A donor and its image at an impenetrable interface

Let r₁ and r₂ be the distances from z = −3 and z = 3 on the axis. An electron is kept to z > 0, with ψ = 0 on the boundary and H = −½∇² − 0.25/r₁ − 1/r₂ (its own image is neglected), in effective atomic units. Enclose E, the lowest level with L_z = 1, in the 3D continuum.

Bounds are rounded outwards (lower ones down, upper ones up), as are the least and greatest ratios before they are added. Gaps come from the printed numbers.

Removing the wall and merging the charges gives E ≥ −25/128. Dropping the image and moving the wall up to the nucleus instead gives E ≤ −1/18.

With ξ, η = (r₁ ± r₂)/6 and ψ = (x + iy) f(ξ)g(η), 2r₁r₂(H − ε)ψ/ψ = α(ξ) + β(η), where
  αf = (1 − ξ²)f″ − 4ξf′ − (18εξ² + 7.5ξ)f,
  βg = (η² − 1)g″ + 4ηg′ + (18εη² − 4.5η)g.
For positive f and g that vanish at the wall, min α + min β ≥ 0 proves E ≥ ε, and max α + max β ≤ 0 proves E ≤ ε, since (H − ε)ψ/ψ then has one sign (Barta). Write ε = −p²/18. Put t = (ξ − 1)/(ξ + 1) in f and η = 1 − t in g, with derivatives in t from now on. The form f = e^(−pξ)(ξ + 1)^σ u(t), with σ = 3.75/p − 2, keeps α bounded. When a quotient's numerator and denominator are expanded in t^j(1 − t)^(n − j), it is a weighted mean of the ratios of their coefficients.

At p = 1.55:
  961αu = −(961t − 1922t² + 961t³)u″ − (1922 − 7074.2t − 806t²)u′ + (253.5025 − 572t)u,
  u = 12 + t,
  α = (1120.03 + 463.7025t + 234t²)/[961(12 + t)],
  with ratios 1120.03/11532 ≈ 0.0971, 2703.7625/24025 ≈ 0.1125, 1817.7325/12493 ≈ 0.1455.
  βg = −(2t − t²)g″ − (4 − 4t)g′ − (6.9025 − 9.305t + 2.4025t²)g, and a finite β needs g″(1) = 0,
  g = (1 − t)(14 − 10t + 5t² + t³ − 2t⁴ + t⁵) = 14 − 24t + 15t² − 4t³ − 3t⁴ + 3t⁵ − t⁶,
  β = (−0.635 + 19.295t − 95.1975t² + 177.6475t³ − 138.9025t⁴ + 26.085t⁵ + 14.11t⁶ − 2.4025t⁷)/(14 − 10t + 5t² + t³ − 2t⁴ + t⁵),
  with ratios −0.635/14 ≈ −0.0454, 14.85/88 ≈ 0.1688, 7.2375/239 ≈ 0.0303, −31.14/366 ≈ −0.0851, −16.6125/342 ≈ −0.0486, −0.6225/195 ≈ −0.0032, −4.5/63 ≈ −0.0714, 0/9 ≈ 0.0000.
Since 0.097 − 0.086 > 0, E ≥ −0.13348.

At p = 1.52:
  361αu = −(361t − 722t² + 361t³)u″ − (722 − 2579.63t − 337.25t²)u′ − (15.8156 + 247.390625t)u,
  u = 10 + t,
  α = (−880.156 + 89.90815t + 89.859375t²)/[361(10 + t)],
  with ratios −880.156/3610 ≈ −0.244, −1670.40385/7581 ≈ −0.220, −700.388475/3971 ≈ −0.176.
  βg = −(2t − t²)g″ − (4 − 4t)g′ − (6.8104 − 9.1208t + 2.3104t²)g,
  g = (1 − t)(11 − 8t + 5t² − 2t³ + t⁴) = 11 − 19t + 13t² − 7t³ + 3t⁴ − t⁵,
  β = (1.0856 − 1.188t + 9.5672t² − 26.292t³ + 3.396t⁴ + 13.7416t⁵ − 2.3104t⁶)/(11 − 8t + 5t² − 2t³ + t⁴),
  with ratios 1.0856/11 ≈ 0.099, 5.3256/58 ≈ 0.092, 19.9112/130 ≈ 0.153, 21.8088/158 ≈ 0.138, −13.6728/110 ≈ −0.124, −19.5/42 ≈ −0.464, −2/7 ≈ −0.286.
Since −0.17 + 0.16 < 0, E ≤ −0.12835.

Polynomials fitted to flatten α and β do better, and are checked exactly. Numerical solutions guide the fits and each ε. The ranges are taken at ε ≈ E, and gaps are relative to the free level's binding 1/8 for charge 1.
degree | range of α | range of β | lower | upper | relative gap | seconds
2 | 8.4e-5 | 6.9 | −0.23 | −0.06 | 1.4 | 0.1
3 | 2.4e-6 | 0.68 | −0.137 | −0.124 | 0.10 | 0.1
4 | 1.4e-7 | 0.46 | −0.1354 | −0.1271 | 0.066 | 0.1
6 | 1.0e-9 | 0.018 | −0.13150 | −0.13116 | 0.0027 | 0.1
8 | 1.4e-11 | 8.4e-4 | −0.131344 | −0.131328 | 1.3e-4 | 0.2
11 | 4.7e-14 | 7.1e-6 | −0.13133660 | −0.13133646 | 1.1e-6 | 0.2
15 | 2.0e-16 | 1.1e-8 | −0.13133653113 | −0.13133653093 | 1.6e-9 | 0.2
α and β approach the separation constants −0.03161 and 0.03161 (uncertified).

Varying the nucleus's z:
nucleus's z | lower | upper
2.1 | −0.11942 | −0.11941
2.7 | −0.12799 | −0.12798
3 | −0.13134 | −0.13133
4.2 | −0.13916 | −0.13915